Ising tree of seven spins with a mode that reaches two spins

With Pauli matrices X, Y, Z, and no cut-off on the quanta, whose energy is the unit,
H = h + a†a + gV(a + a†), g = 0.4,
h = X₁ + X₂ + X₃ + X₄ + X₅ + X₆ + X₇ − 0.5(Z₁Z₂ + Z₂Z₃ + Z₂Z₆ + Z₂Z₇ + Z₃Z₄ + Z₄Z₅),
V = Z₂ + Z₆.
Enclose the lowest energy E.

Bounds are rounded outwards (lower ones down, upper ones up). Gaps come from the printed numbers.

h has the lowest level −7.385. With |A|² = A†A, dropping |a + gV|² leaves h − 0.16V² ≥ −7.814, where
V² = 2 + 2Z₂Z₆.
The bound ignores the commutators
C = [h, V] = −2i(Y₂ + Y₆),
D = [V, C] = −4(X₂ + X₆),
C†C = 8 + 8Y₂Y₆.

Eigenstates have ⟨[H, Va]⟩ = ⟨(C − V)a − gV²⟩ = 0. Adding cg times this and its adjoint turns the square into |a + g(1 − c)V − gcC|², and leaves h − g²[(1 + c²)V² − c(1 − c)D + c²C†C]. Its lowest level, a lower bound on E for any c, is at least −7.703 at c = 0.15, −7.690 at 0.2, −7.689 at 0.25, −7.701 at 0.3 and −7.761 at 0.4 (near the best of eleven values tried, 50 ms in all). For c = 0.25 the operator is
h − 0.17V² + 0.03D − 0.01C†C = −0.42 + X₁ + X₃ + X₄ + X₅ + X₇ + 0.88(X₂ + X₆) − 0.5(Z₁Z₂ + Z₂Z₃ + Z₂Z₇ + Z₃Z₄ + Z₄Z₅) − 0.08Y₂Y₆ − 0.84Z₂Z₆.

The adiabatic bound works with the coordinate q = (a + a†)/2 instead. The zero-point energy of an oscillator of frequency κ gives a†a ≥ (1 − κ²)q² − (1 − κ)/2, and what is left can be minimized at each q. The lowest level of h + 0.8qV is concave in q, so it lies above its chords, and its slope is at most 1.6 in size. At q = 0, ±0.2, …, ±1 it is at least −7.385, −7.434, −7.567, −7.754, −7.977, −8.222. With κ = 0.5 the worst piece is −7.085 − 1.115q + 0.75q² − 0.25, at q ≈ 0.743, so E ≥ −7.750. A finer and wider grid gives −7.747 at κ = 0.45, and a coherent state at q = 0.45 gives E ≤ −7.406.

Ritz gives −7.550 with 1 quantum, −7.5845 with 2 and −7.59269 with 4. From below, E ≥ x if every 128×128 pivot Fₙ = h + n − x − (n + 1)g²VFₙ₊₁⁻¹V is positive, where a completed square shows Fₙ ≥ n/2 for large n. With that and Ritz at 16 quanta, E is in [−7.5928483, −7.5928482] (0.2 s). Relative to the shift from h's level (≈ 0.208) the gaps are 106% (square), 46% (commutator) and 74% (adiabatic).

uncertified means | h | V² | D | C†C
lowest level at c = 0 | −7.36 | 2.82 | 6.94 | 5.32
at c = 0.25 | −7.35 | 2.88 | 6.78 | 5.27
Ritz state, with ⟨a†a⟩ ≈ 0.16 | −7.25 | 2.83 | 6.44 | 6.55

As g varies, with the lower bounds on the left:
g | square | commutator (c) | adiabatic (κ) | E | coherent state
0.1 | −7.411 | −7.402 (0.25) | −7.405 (0.96) | [−7.396, −7.395] | −7.384
0.2 | −7.488 | −7.455 (0.25) | −7.467 (0.85) | [−7.430, −7.429] | −7.384
0.3 | −7.621 | −7.548 (0.25) | −7.577 (0.65) | [−7.493, −7.492] | −7.384
0.4 | −7.814 | −7.689 (0.25) | −7.747 (0.45) | [−7.593, −7.592] | −7.406
0.6 | −8.408 | −8.168 (0.2) | −8.341 (0.2) | [−8.002, −8.001] | −7.893
0.8 | −9.323 | −9.025 (0.15) | −9.326 (0.1) | [−8.880, −8.879] | −8.851